Onsager's bound for 150 ions in an anisotropic harmonic trap

150 classical point ions move in three dimensions, each of charge q = 1. A pair at distance r has the energy qq′/r, and the trap gives each particle (x² + y² + 9z²)/2. Enclose the lowest energy E₀.

Bounds are rounded outwards (lower ones down, upper ones up), and the balanced spring constants down. Gaps come from the printed bounds.

Onsager's idea is to smear each charge over a ball of radius a. By Newton's theorem that can only lower the repulsions, and it adds the self-energy 3q²/(5a). The result is a charged fluid, whose energy is convex in its density, so it can't lie below the fluid's equilibrium.

The fluid. A uniform ellipsoid with charge Q = 150 cancels the trap if its semi-axes have the product 3Q/11 = 450/11 and its depolarizing factors are 1/11, 1/11 and 9/11. The semi-axes X, Y, Z = 6.6996, 6.6996, 0.91143 balance spring constants of 0.99999, 0.99999, 8.99997, just below the true ones, which keeps the bound valid. Its energy is 0.9Q² R_F(X², Y², Z²) = 20250 × 0.2161011 ≈ 4376.047, with Carlson's elliptic integral.

Smearing also raises a particle's trap energy by (11/10)qa². The two costs are least at a³ = (3/11)q, when the ball has the fluid's density, and then total 0.9q²/a. So a = 0.6485, and with the unrounded a each particle costs 1.38782. Subtracting 208.173 gives E₀ ≥ 4167.87.

The best of 257 numerical descents gives 4167.87 ≤ E₀ ≤ 4172.71. Smearing adds 12.62 to each of its second moments Σqx², which the table compares with the fluid's.
axis | fluid's edge | farthest particle | fluid's moment | crystal's | smeared crystal's
x | 6.70 | 5.95 | 1347 | 1328 | 1341
y | 6.70 | 5.95 | 1347 | 1328 | 1341
z | 0.91 | 0.45 | 24.92 | 14.02 | 26.64

Overlapping balls account for 10.8% of the gap (uncertified, from unrounded values): 462 pairs within 1.30, the closest at 1.00. The rest is the smeared crystal's energy above the fluid's. Relative to the correlation energy, 203.3, by which the crystal undercuts the 4376.047 of the fluid, the gap is 2.4%. Other shapes, each at its best size, do no better:
smearing | lower bound | gap
hollow spheres | 4157.4 | 7.5%
Gaussian clouds | 4160.8 | 5.9%

By the virial theorem the trap holds a third of E₀, so in any ground state its energy is between 1389.29 and 1390.91.